A rank-one comparison for the transverse-field Ising model on a trigonal bipyramid

Each site has a spin ½ with Pauli matrices X, Y, Z, and a string is a product of these. Enclose the lowest eigenvalue E₀ of
  (a) H = 2Z₁Z₂ + 2Z₁Z₃ + Z₁Z₄ + Z₁Z₅ + 2Z₂Z₃ + Z₂Z₄ + Z₂Z₅ + Z₃Z₄ + Z₃Z₅ − 2X₁ − 2X₂ − 2X₃ − 3X₄ − 3X₅
  (b) H = 2Z₁Z₂ + 2Z₁Z₃ + Z₁Z₄ + Z₁Z₅ + 2Z₂Z₃ + Z₂Z₄ + Z₂Z₅ + Z₃Z₄ + Z₃Z₅ − 6X₁ − 6X₂ − 6X₃ − 6X₄ − 6X₅
  (c) H = Z₁Z₂ + Z₁Z₃ + 2Z₁Z₄ + 2Z₁Z₅ + Z₂Z₃ + 2Z₂Z₄ + 2Z₂Z₅ + 2Z₃Z₄ + 2Z₃Z₅ − 2X₁ − 2X₂ − 2X₃ − 2X₄ − 2X₅

Bounds, including intermediate ones, are rounded outwards (lower ones down, upper ones up). Percentages come from the rounded numbers as printed.

(a) Write H = T + V, with T the field. Flipping all spins changes neither. In the Z basis and in binary order from all up, with the first spin kept up, V = 12, 6, 6, 0, 0, −2, −2, −4, 0, −2, −2, −4, −4, −2, −2, 0. Adding the two minima gives E₀ ≥ −12 − 4 = −16.

By Perron–Frobenius the ground state is even under that flip, and an even excitation of T's ground state φ reverses at least two X's. In the even sector, T's lowest level is −12 and its next is Δ = 2(2 + 2) = 8 higher, so there T ≥ −4 − 8|φ⟩⟨φ|. With D = V + 9.29, this gives H + 13.29 ≥ D − Δ|φ⟩⟨φ|. As D is positive, the right side is nonnegative just when ⟨φ|D⁻¹|φ⟩ ≤ 1/Δ, and φ weights all configurations equally. Counting equal values of V together, 16⟨φ|D⁻¹|φ⟩ is
  3/5.29 + 6/7.29 + 4/9.29 + 2/15.29 + 1/21.29 ≤ 1.9985 ≤ 16/8,
which proves E₀ ≥ −13.29.

For an upper bound, take these blocks side by side (unnormalized, with Z = 1 on ↑):
  |↑↑↑⟩ + 2|↑↑↓⟩ + 2|↑↓↑⟩ + 2|↑↓↓⟩ + 2|↓↑↑⟩ + 2|↓↑↓⟩ + 2|↓↓↑⟩ + |↓↓↓⟩ on sites 1, 2 and 3, with ⟨X₁⟩ = ⟨X₂⟩ = ⟨X₃⟩ = 12/13, ⟨Z₁⟩ = ⟨Z₂⟩ = ⟨Z₃⟩ = 0, ⟨Z₁Z₂⟩ = ⟨Z₁Z₃⟩ = ⟨Z₂Z₃⟩ = −3/13
  |↑⟩ + |↓⟩ on site 4, with ⟨X₄⟩ = 1, ⟨Z₄⟩ = 0
  |↑⟩ + |↓⟩ on site 5, with ⟨X₅⟩ = 1, ⟨Z₅⟩ = 0
A term's mean is the product of its parts' means in the blocks. This gives ⟨H⟩ = 2·(−3/13) + 2·(−3/13) + 2·(−3/13) − 2·(12/13) − 2·(12/13) − 2·(12/13) − 3 − 3 = −168/13 ≤ −12.9230.

Hence −13.29 ≤ E₀ ≤ −12.9230, a gap of 40% of the trial energy's depth below the lowest level of the field alone (at −12). Numerically (uncertified) E₀ ≈ −13.1733, so the upper bound has 68% of the slack.

(b) Now V = 12, 6, 6, 0, 0, −2, −2, −4, 0, −2, −2, −4, −4, −2, −2, 0. Adding the two minima gives E₀ ≥ −30 − 4 = −34.

In the even sector, T's lowest level is −30 and its next is Δ = 2(6 + 6) = 24 higher, so there T ≥ −6 − 24|φ⟩⟨φ|. With D = V + 24.6, this gives H + 30.6 ≥ D − Δ|φ⟩⟨φ|. Then 16⟨φ|D⁻¹|φ⟩ is
  3/20.6 + 6/22.6 + 4/24.6 + 2/30.6 + 1/36.6 ≤ 0.6665 ≤ 16/24,
which proves E₀ ≥ −30.6.

For an upper bound, take these blocks side by side:
  3|↑↑↑⟩ + 4|↑↑↓⟩ + 4|↑↓↑⟩ + 4|↑↓↓⟩ + 4|↓↑↑⟩ + 4|↓↑↓⟩ + 4|↓↓↑⟩ + 3|↓↓↓⟩ on sites 1, 2 and 3, with ⟨X₁⟩ = ⟨X₂⟩ = ⟨X₃⟩ = 56/57, ⟨Z₁⟩ = ⟨Z₂⟩ = ⟨Z₃⟩ = 0, ⟨Z₁Z₂⟩ = ⟨Z₁Z₃⟩ = ⟨Z₂Z₃⟩ = −7/57
  |↑⟩ + |↓⟩ on site 4, with ⟨X₄⟩ = 1, ⟨Z₄⟩ = 0
  |↑⟩ + |↓⟩ on site 5, with ⟨X₅⟩ = 1, ⟨Z₅⟩ = 0
This gives ⟨H⟩ = 2·(−7/57) + 2·(−7/57) + 2·(−7/57) − 6·(56/57) − 6·(56/57) − 6·(56/57) − 6 − 6 = −578/19 ≤ −30.4210.

Hence −30.6 ≤ E₀ ≤ −30.4210, a gap of 43% of the trial energy's depth below the lowest level of the field alone (at −30). Numerically E₀ ≈ −30.5845, so the upper bound has 91% of the slack.

(c) Now V = 15, 3, 3, −9, 3, −1, −1, −5, 3, −1, −1, −5, −5, −1, −1, 3. Adding the two minima gives E₀ ≥ −10 − 9 = −19.

In the even sector, T's lowest level is −10 and its next is Δ = 2(2 + 2) = 8 higher, so there T ≥ −2 − 8|φ⟩⟨φ|. With D = V + 10.99, this gives H + 12.99 ≥ D − Δ|φ⟩⟨φ|. Then 16⟨φ|D⁻¹|φ⟩ is
  1/1.99 + 3/5.99 + 6/9.99 + 5/13.99 + 1/25.99 ≤ 1.9999 ≤ 16/8,
which proves E₀ ≥ −12.99.

For an upper bound, take these blocks side by side:
  |↑⟩ + 3|↓⟩ on site 1, with ⟨X₁⟩ = 3/5, ⟨Z₁⟩ = −4/5
  2|↑↑⟩ + |↑↓⟩ + 5|↓↑⟩ + |↓↓⟩ on sites 2 and 4, with ⟨X₂⟩ = 22/31, ⟨Z₂⟩ = ⟨Z₂Z₄⟩ = −21/31, ⟨X₄⟩ = 14/31, ⟨Z₄⟩ = 27/31
  2|↑↑⟩ + |↑↓⟩ + 5|↓↑⟩ + |↓↓⟩ on sites 3 and 5, with ⟨X₃⟩ = 22/31, ⟨Z₃⟩ = ⟨Z₃Z₅⟩ = −21/31, ⟨X₅⟩ = 14/31, ⟨Z₅⟩ = 27/31
This gives ⟨H⟩ = (−4/5)·(−21/31) + (−4/5)·(−21/31) + 2·(−4/5)·(27/31) + 2·(−4/5)·(27/31) + (−21/31)·(−21/31) + 2·(−21/31) + 2·(−21/31)·(27/31) + 2·(−21/31)·(27/31) + 2·(−21/31) − 2·(3/5) − 2·(22/31) − 2·(22/31) − 2·(14/31) − 2·(14/31) ≤ −12.1592.

Hence −12.99 ≤ E₀ ≤ −12.1592, a gap of 38% of the trial energy's depth below the lowest level of the field alone (at −10). Numerically E₀ ≈ −12.7377, so the upper bound has 70% of the slack.